The magnetization curve of a spin-½ Heisenberg strip with five sites, three triangles and one pendant spin per cell

Each cell n ∈ ℤ has spins aₙ, bₙ, cₙ, dₙ and fₙ of length ½ (ħ = 1), and

H = H₀ − h Sᶻ_total, with H₀ = Σₙ [−aₙ·bₙ + 1.5 (aₙ·cₙ + bₙ·cₙ + aₙ·dₙ + bₙ·dₙ + dₙ·aₙ₊₁ + dₙ·bₙ₊₁ + dₙ·fₙ)].

Bound M, the ground state's Sᶻ per cell, for h ≥ 0.

Bounds on energies, M and h are rounded outwards (lower ones down, upper ones up). Widths come from the printed bounds.

Let e(h) be the ground-state energy per cell. At h = 3.5, the translates of

K = −a₂·b₂ + 1.5 a₂·c₂ + 1.5 b₂·c₂ + 1.5 a₂·d₂ + 1.5 b₂·d₂ + 1.5 d₁·a₂ + 1.5 d₁·b₂ + 1.5 d₁·f₁ − 3.5 aᶻ₂ − 3.5 bᶻ₂ − 3.5 cᶻ₂ − 2 dᶻ₁ − 1.5 dᶻ₂ − 3.5 fᶻ₁

add up to H. The lowest sectors of K begin at −5.787 for total Sᶻ = 0 (20 states), −7.6453 for 1 (15), −7.641 for 2 (6) and −6.375 for 3 (1). So e(3.5) ≥ −7.646.

Below, L ≤ e comes in the same way from clusters of up to eleven spins, with optimized weights. These are separate certificates, which are not printed, and L(3.5) = −7.551 improves on the bound from K. A matrix-product state with ⟨H₀⟩ ≤ ε and magnetization m (both rounded safely) gives e ≤ U = ε − hm, rounded up. Reversing all spins shows that M ≥ 0 for h > 0. A ground state at h is a trial state at h′, so (h′ − h)M ≤ U(h) − L(h′), and the best h′ on each side gives the last column. A cluster certificate proves M = 2.5 for h > 5.428.

h | ε | m | U | L | proved M
0 | −4.0648 | 0.5 | −4.0648 | −4.179 | within ±0.55
0.5 | −4.0648 | 0.5 | −4.3148 | −4.361 | 0.27 to 0.59
1 | −4.0648 | 0.5 | −4.5648 | −4.607 | 0.40 to 0.78
1.5 | −3.713 | 0.756 | −4.847 | −4.951 | 0.48 to 1.17
2 | −3.0202 | 1.1518 | −5.3238 | −5.429 | 0.74 to 1.48
2.5 | −2.2605 | 1.5 | −6.0105 | −6.094 | 1.16 to 1.55
3 | −2.2605 | 1.5 | −6.7605 | −6.803 | 1.33 to 1.59
3.5 | −2.2605 | 1.5 | −7.5105 | −7.551 | 1.41 to 1.78
4 | −1.3442 | 1.7448 | −8.3234 | −8.405 | 1.54 to 1.93
4.5 | −0.6335 | 1.9121 | −9.2379 | −9.287 | 1.68 to 2.11
5 | 0.2695 | 2.1017 | −10.239 | −10.289 | 1.90 to 2.28
5.5 | 2.375 | 2.5 | −11.375 | −11.375 | 2.5

The trial states stay at m ≈ 1/2 (1/5 of saturation) from h = 0 to 1, but with U − L up to 0.1142 there, M is held only loosely. The trial state at h = 0 has, averaged over n, ⟨aᶻₙ⟩ = 0.294, ⟨bᶻₙ⟩ = 0.294, ⟨cᶻₙ⟩ = −0.230, ⟨dᶻₙ⟩ = −0.273, ⟨fᶻₙ⟩ = 0.415, ⟨aₙ·bₙ⟩ = 0.250, ⟨aₙ·cₙ⟩ = −0.471, ⟨bₙ·cₙ⟩ = −0.471, ⟨aₙ·dₙ⟩ = −0.299, ⟨bₙ·dₙ⟩ = −0.299, ⟨dₙ·aₙ₊₁⟩ = −0.299, ⟨dₙ·bₙ₊₁⟩ = −0.299 and ⟨dₙ·fₙ⟩ = −0.404.

The trial states stay at m ≈ 3/2 (3/5 of saturation) from h = 2.5 to 3.5, but with U − L up to 0.0835 there, M is held only loosely. The trial state at h = 2.5 has, averaged over n, ⟨aᶻₙ⟩ = 0.388, ⟨bᶻₙ⟩ = 0.388, ⟨cᶻₙ⟩ = 0.469, ⟨dᶻₙ⟩ = −0.214, ⟨fᶻₙ⟩ = 0.469, ⟨aₙ·bₙ⟩ = 0.250, ⟨aₙ·cₙ⟩ = 0.125, ⟨bₙ·cₙ⟩ = 0.125, ⟨aₙ·dₙ⟩ = −0.330, ⟨bₙ·dₙ⟩ = −0.330, ⟨dₙ·aₙ₊₁⟩ = −0.330, ⟨dₙ·bₙ₊₁⟩ = −0.330 and ⟨dₙ·fₙ⟩ = −0.270.

At h = 3, the rows 2.5 and 3.5 give (−6.094 + 6.7605)/0.5 ≤ M ≤ (−6.7605 + 7.551)/0.5. That interval depends on the cluster (a run of sites in the order a₁, b₁, c₁, d₁, f₁, a₂, …) as follows. The row d₁…d₂ beats the −7.646 of K on the same cluster, because K has simple weights in place of the optimal ones.

best of up to three clusters of each length, by the sum of both L | L(2.5) | L(3.5) | M(3) | width, as a part of saturation | time
d₁…d₂ | −6.399 | −7.645 | 0.72 to 1.77 | 42% | 0.07 s
d₁…f₂ | −6.366 | −7.635 | 0.78 to 1.75 | 39% | 0.08 s
b₁…d₂ | −6.278 | −7.638 | 0.96 to 1.76 | 32% | 0.3 s
a₁…d₂ | −6.131 | −7.612 | 1.25 to 1.71 | 18% | 0.4 s
a₁…f₂ | −6.122 | −7.61 | 1.27 to 1.70 | 17% | 1 s
first table (up to 11 spins) | −6.094 | −7.551 | 1.33 to 1.59 | 10% | 2 s

The rounded table can't prove an exactly flat plateau, but it limits how wide one can be. A state of magnetization M has ⟨H₀⟩ ≥ L + hM for every row of the first table. To be a ground state it must lie at or below every trial energy, which is possible only between the fields listed here for chosen values of M.

M | ⟨H₀⟩ ≥ | lowest h | highest h
1/2 | −4.107 | 0 | (−3.713 + 4.107)/(0.756 − 0.5) ≤ 1.54
3/2 | −2.301 | (−2.301 + 3.0202)/(1.5 − 1.1518) ≥ 2.06 | (−1.3442 + 2.301)/(1.7448 − 1.5) ≤ 3.91